Moment hierarchy for a compass–Heisenberg-type model on the bilayer honeycomb lattice, K = (1, 1), J = 0.2

Spins 1/2 with Pauli matrices σ = (X, Y, Z) sit on the infinite bilayer honeycomb lattice. Its 2D cell has four sites (A1 to A4), and A4(−1,0) is A4 shifted by (−1,0) cells. Each cell's eight bonds form two symmetry classes:
class 1, K₁ = 1: x-bonds A1–A4, A1–A4(−1,0), A1–A4(0,−1), A2–A3, A2–A3(−1,0), A2–A3(0,−1) (in a layer, making separate nets)
class 2, K₂ = 1: y-bond A1–A2; z-bond A3–A4 (rungs, making dimers)
H = Σ K σᵞᵢσᵞⱼ + J Σ σᵢ·σⱼ counts each bond once, with J = 0.2. Here γ is the bond's own axis. Bound the ground-state energy per site, e.

Bounds and proved ranges are rounded outwards (lower ends down, upper ends up). Gaps and percentages come from the printed numbers.

Let k₁, k₂ be the means of ⟨σᵞσᵞ⟩ over each class and c₁, c₂ those of ⟨σ·σ⟩ over each class. Then e = 1.5 k₁ + 0.5 k₂ + 0.3 c₁ + 0.1 c₂. A symmetry that permutes the bonds' axes permutes X, Y and Z with them, by a rotation that includes time reversal if the permutation is odd. One bond is diagonal in Bell states, with levels −1.6, −0.8, 1.2, 1.2. Term by term, e ≥ −2 × 1.6 = −3.2000.

Any state bounds e from above. These repeat a unit along the given cell vectors, perhaps with commuting or disjoint gates on top, so that interval arithmetic can evaluate them on the infinite lattice.
optimized unit | repeated by | e ≤
four unentangled spins | (1,0) (0,1) | −1.9 + 10⁻⁶
four spins with 8 commuting gates exp(−iθSᶻSᶻ), one a bond, in local axes | (1,0) (0,1) | −1.9897
one 12-site cluster | (1,1) (1,−2) | −1.9836
one 12-site cluster joined by three 4-site gates | (1,1) (1,−2) | −1.9914

The matrix ⟨P†Q⟩ over any list of operators is positive semidefinite in every state. A ground state averaged over symmetries keeps its energy, so entries can be equated under translations and 24 point operations, and many vanish or coincide by spin symmetries and time reversal. Optimizing over the remaining entries, or moments, is a semidefinite program, whose dual certificate is verified in interval arithmetic. The list is centred on A1, with 1 included, and reach is the sum of an operator's sites' distances from the centre, in bonds. For example, with A1, A4, A2, A4(−1,0) as sites 0 to 3, the matrix's real part includes
P \ Q | X₀ | X₁ | X₂ | iZ₀Y₂ | iZ₀Y₃
X₀ | 1 | k₁ | ⟨X₀X₂⟩ | k₂ | ⟨Y₀Y₃⟩
X₁ | k₁ | 1 | ⟨X₁X₂⟩ | 0 | 0
X₂ | ⟨X₀X₂⟩ | ⟨X₁X₂⟩ | 1 | −⟨Z₀Z₂⟩ | 0
iZ₀Y₂ | k₂ | 0 | −⟨Z₀Z₂⟩ | 1 | ⟨Y₂Y₃⟩
iZ₀Y₃ | ⟨Y₀Y₃⟩ | 0 | 0 | ⟨Y₂Y₃⟩ | 1

rung | operators added (how many) | moments | e ≥ | relative gap to −1.9914 | uncertified k₁, k₂, c₁, c₂ | seconds
1 | X, Y, Z to reach 1 (15); H's own bond strings to reach 1 (12) | 10 | −2.0776 | 4.3% | −0.91, −0.36, −1.22, −1.69 | <0.1
2 | X, Y, Z to reach 3 (87); H's own bond strings to reach 5 (120) | 332 | −2.0776 | 4.3% | −0.91, −0.36, −1.22, −1.69 | 0.3
3 | other Pauli strings on bonds to reach 3 (96) | 440 | −2.0079 | 0.83% | −0.94, −0.23, −1.13, −1.43 | 0.3
4 | products of spins two steps apart to reach 2 (135) | 1112 | −2.0016 | 0.51% | −0.94, −0.22, −1.12, −1.42 | 1
5 | three-spin products to reach 2 (162) | 1217 | −1.9945 | 0.16% | −0.95, −0.21, −1.11, −1.39 | 2
6 | X, Y, Z to reach 5 (231); H's own bond strings to reach 7 (228); other Pauli strings on bonds to reach 9 (744); three-spin products to reach 4 (567) | 6398 | −1.9928 | 0.070% | −0.95, −0.20, −1.11, −1.38 | 110
Three-spin products live on connected triples.

Starting from rung 5's −1.9945, each group of operators is either dropped or extended by one shell, and the extensions' gains were used to choose rung 6:
operators | e ≥ if dropped | next reach (how many) | moments | e ≥ if extended
X, Y, Z | −1.9948 | 4 (150) | 1734 | −1.9945
H's own bond strings | −1.9979 | 7 (228) | 1807 | −1.9939
other Pauli strings on bonds | −1.9948 | 5 (240) | 1765 | −1.9942
products of spins two steps apart | −1.9951 | not run | – | –
three-spin products | −2.0016 | 3 (486) | 1562 | −1.9935
Dropping three-spin products costs most, 0.0071 or 229% of that rung's gap. Of the extensions that were run, that of three-spin products gains most, 0.001 or 32% of that rung's gap. Adding other Pauli strings on bonds gained 0.0697 at first, but only 0.0003 of that is lost by dropping them now.

Rung 6 raises the −3.2000 found by hand to −1.9928, with a separate certificate that isn't printed. So −1.9928 ≤ e ≤ −1.9914. Diagonalizing 16 sites with periods (2,−2) (1,1) gives an uncertified −1.9917. Minimizing and maximizing a mean under rung 5 and e ≤ −1.9914 bounds it too.
symmetry-averaged mean | rung 6, uncertified | best trial state | proved range
k₁ | −0.948 | −0.950 | −0.964 to −0.923
k₂ | −0.202 | −0.197 | −0.252 to −0.163
c₁ | −1.106 | −1.103 | not run
c₂ | −1.384 | −1.376 | −1.483 to −1.304

At other values of J, rung 5 and a state with commuting gates, its repeating unit and angles chosen afresh for each row, give these bounds, beside the rung's uncertified means:
J | e ≥ | e ≤ | relative gap | k₁ | k₂ | c₁ | c₂
−0.4 | −1.3215 | −1.2957 | 2.0% | −0.81 | −0.26 | −0.29 | 0.77
−0.2 | −1.3870 | −1.3829 | 0.30% | −0.93 | −0.22 | −0.70 | 0.95
0 | −1.5424 | −1.5416 | 0.052% | −0.97 | −0.17 | −0.97 | −0.17
0.4 | −2.4819 | −2.4652 | 0.68% | −0.91 | −0.24 | −1.19 | −1.42
0.6 | −2.9899 | −2.9540 | 1.2% | −0.87 | −0.26 | −1.24 | −1.43
1 | −4.0397 | −3.9501 | 2.3% | −0.82 | −0.30 | −1.29 | −1.44